Kerr modes with hopping on a pentagon

The a are boson annihilation operators, with no limit on the numbers n = a†a. Enclose the lowest eigenvalue E₀ of
  (a) H = −2a₁†a₁ − 2a₂†a₂ − 2a₃†a₃ − 2a₄†a₄ − 2a₅†a₅ + a₁†²a₁² + a₂†²a₂² + a₃†²a₃² + a₄†²a₄² + a₅†²a₅² − (2a₂†a₁ + 2a₅†a₁ + 4a₁² + 2a₃†a₂ + 4a₂² + 2a₄†a₃ + 4a₃² + 2a₅†a₄ + 4a₄² + 4a₅² + h.c.)
  (b) H = −8a₁†a₁ − 8a₂†a₂ + 2a₃†a₃ + 2a₄†a₄ + 2a₅†a₅ + 3a₁†²a₁² + 3a₂†²a₂² + a₃†²a₃² + a₄†²a₄² + a₅†²a₅² − (2a₂†a₁ + 2a₅†a₁ + 3a₁² + 2a₃†a₂ + 3a₂² + 2a₄†a₃ + 3a₃² + 2a₅†a₄ + 3a₄² + 3a₅² + h.c.)
  (c) H = −2a₁†a₁ + 4a₂†a₂ − 2a₃†a₃ + 4a₄†a₄ + 4a₅†a₅ + a₁†²a₁² + 3a₂†²a₂² + a₃†²a₃² + 2a₄†²a₄² + 2a₅†²a₅² − (3a₂†a₁ + a₅†a₁ + 3a₁² + 3a₃†a₂ + 2a₂² + a₄†a₃ + 3a₃² + a₅†a₄ + 8a₄² + 8a₅² + h.c.)

Bounds are rounded outwards (lower ones down, upper ones up). Percentages come from the rounded numbers as printed.

(a) With |A|² = A†A, put each term that changes the n's into a square:
  2|a₁ − a₂|² = 2a₁†a₁ + 2a₂†a₂ − (2a₂†a₁ + h.c.)
  2|a₁ − a₅|² = 2a₁†a₁ + 2a₅†a₅ − (2a₅†a₁ + h.c.)
  2|a₂ − a₃|² = 2a₂†a₂ + 2a₃†a₃ − (2a₃†a₂ + h.c.)
  2|a₃ − a₄|² = 2a₃†a₃ + 2a₄†a₄ − (2a₄†a₃ + h.c.)
  2|a₄ − a₅|² = 2a₄†a₄ + 2a₅†a₅ − (2a₅†a₄ + h.c.)
  (4/7)|−7 + a₁²|² = 28 + (4/7)a₁†²a₁² − (4a₁² + h.c.)
  (4/7)|−7 + a₂²|² = 28 + (4/7)a₂†²a₂² − (4a₂² + h.c.)
  (4/7)|−7 + a₃²|² = 28 + (4/7)a₃†²a₃² − (4a₃² + h.c.)
  (4/7)|−7 + a₄²|² = 28 + (4/7)a₄†²a₄² − (4a₄² + h.c.)
  (4/7)|−7 + a₅²|² = 28 + (4/7)a₅†²a₅² − (4a₅² + h.c.)
Since a†²a² = n(n − 1), what is left is −140 and a function of each whole number n:
  (3/7)n₁(n₁ − 1) − 6n₁ ≥ −24, at n₁ = 7
  (3/7)n₂(n₂ − 1) − 6n₂ ≥ −24, at n₂ = 7
  (3/7)n₃(n₃ − 1) − 6n₃ ≥ −24, at n₃ = 7
  (3/7)n₄(n₄ − 1) − 6n₄ ≥ −24, at n₄ = 7
  (3/7)n₅(n₅ − 1) − 6n₅ ≥ −24, at n₅ = 7
The squares are nonnegative, so adding all this gives E₀ ≥ −260.

For an upper bound, take coherent states with α = (2.5, 2.5, 2.5, 2.5, 2.5), which replace each a and a† by its α. Then ⟨H⟩ = −2·6.25 − 2·6.25 − 2·6.25 − 2·6.25 − 2·6.25 + 39.0625 + 39.0625 + 39.0625 + 39.0625 + 39.0625 − 4·6.25 − 4·6.25 − 8·6.25 − 4·6.25 − 8·6.25 − 4·6.25 − 8·6.25 − 4·6.25 − 8·6.25 − 8·6.25 = −242.1875.

Hence −260 ≤ E₀ ≤ −242.1875, a gap of 7.4% of the trial energy's depth below the vacuum (at 0).

(b) Take
  2|a₁ − a₂|² = 2a₁†a₁ + 2a₂†a₂ − (2a₂†a₁ + h.c.)
  2|a₁ − a₅|² = 2a₁†a₁ + 2a₅†a₅ − (2a₅†a₁ + h.c.)
  2|a₂ − a₃|² = 2a₂†a₂ + 2a₃†a₃ − (2a₃†a₂ + h.c.)
  2|a₃ − a₄|² = 2a₃†a₃ + 2a₄†a₄ − (2a₄†a₃ + h.c.)
  2|a₄ − a₅|² = 2a₄†a₄ + 2a₅†a₅ − (2a₅†a₄ + h.c.)
  |−3 + a₁²|² = 9 + a₁†²a₁² − (3a₁² + h.c.)
  |−3 + a₂²|² = 9 + a₂†²a₂² − (3a₂² + h.c.)
  (3/4)|−4 + a₃²|² = 12 + (3/4)a₃†²a₃² − (3a₃² + h.c.)
  (3/4)|−4 + a₄²|² = 12 + (3/4)a₄†²a₄² − (3a₄² + h.c.)
  (3/4)|−4 + a₅²|² = 12 + (3/4)a₅†²a₅² − (3a₅² + h.c.)
What is left is −54 and
  2n₁(n₁ − 1) − 12n₁ ≥ −24, at n₁ = 3
  2n₂(n₂ − 1) − 12n₂ ≥ −24, at n₂ = 3
  (1/4)n₃(n₃ − 1) − 2n₃ ≥ −5, at n₃ = 4
  (1/4)n₄(n₄ − 1) − 2n₄ ≥ −5, at n₄ = 4
  (1/4)n₅(n₅ − 1) − 2n₅ ≥ −5, at n₅ = 4
So E₀ ≥ −117.

For an upper bound, take coherent states with α = (1.8, 1.8, 2, 2, 2). Then ⟨H⟩ = −8·3.24 − 8·3.24 + 2·4 + 2·4 + 2·4 + 3·10.4976 + 3·10.4976 + 16 + 16 + 16 − 4·3.24 − 4·3.6 − 6·3.24 − 4·3.6 − 6·3.24 − 4·4 − 6·4 − 4·4 − 6·4 − 6·4 = −101.4944.

Hence −117 ≤ E₀ ≤ −101.4944, a gap of 15% of the trial energy's depth below the vacuum (at 0).

(c) Take
  (1/2)|2a₁ − 3a₂|² = 2a₁†a₁ + (9/2)a₂†a₂ − (3a₂†a₁ + h.c.)
  (1/3)|a₁ − 3a₅|² = (1/3)a₁†a₁ + 3a₅†a₅ − (a₅†a₁ + h.c.)
  (1/2)|3a₂ − 2a₃|² = (9/2)a₂†a₂ + 2a₃†a₃ − (3a₃†a₂ + h.c.)
  (1/3)|a₃ − 3a₄|² = (1/3)a₃†a₃ + 3a₄†a₄ − (a₄†a₃ + h.c.)
  |a₄ − a₅|² = a₄†a₄ + a₅†a₅ − (a₅†a₄ + h.c.)
  (3/5)|−5 + a₁²|² = 15 + (3/5)a₁†²a₁² − (3a₁² + h.c.)
  (1/3)|−3 + 2a₂²|² = 3 + (4/3)a₂†²a₂² − (2a₂² + h.c.)
  (3/5)|−5 + a₃²|² = 15 + (3/5)a₃†²a₃² − (3a₃² + h.c.)
  2|−4 + a₄²|² = 32 + 2a₄†²a₄² − (8a₄² + h.c.)
  2|−4 + a₅²|² = 32 + 2a₅†²a₅² − (8a₅² + h.c.)
What is left is −97 and
  (2/5)n₁(n₁ − 1) − (13/3)n₁ ≥ −14, at n₁ = 6
  (5/3)n₂(n₂ − 1) − 5n₂ ≥ −20/3, at n₂ = 2
  (2/5)n₃(n₃ − 1) − (13/3)n₃ ≥ −14, at n₃ = 6
  nothing on site 4
  nothing on site 5
So E₀ ≥ −395/3 ≥ −131.6667.

For an upper bound, take coherent states with α = (2.2, 1.4, 2.2, 1.8, 1.8). Then ⟨H⟩ = −2·4.84 + 4·1.96 − 2·4.84 + 4·3.24 + 4·3.24 + 23.4256 + 3·3.8416 + 23.4256 + 2·10.4976 + 2·10.4976 − 6·3.08 − 2·3.96 − 6·4.84 − 6·3.08 − 4·1.96 − 2·3.96 − 6·4.84 − 2·3.24 − 16·3.24 − 16·3.24 = −114.1136.

Hence −131.6667 ≤ E₀ ≤ −114.1136, a gap of 15% of the trial energy's depth below the vacuum (at 0).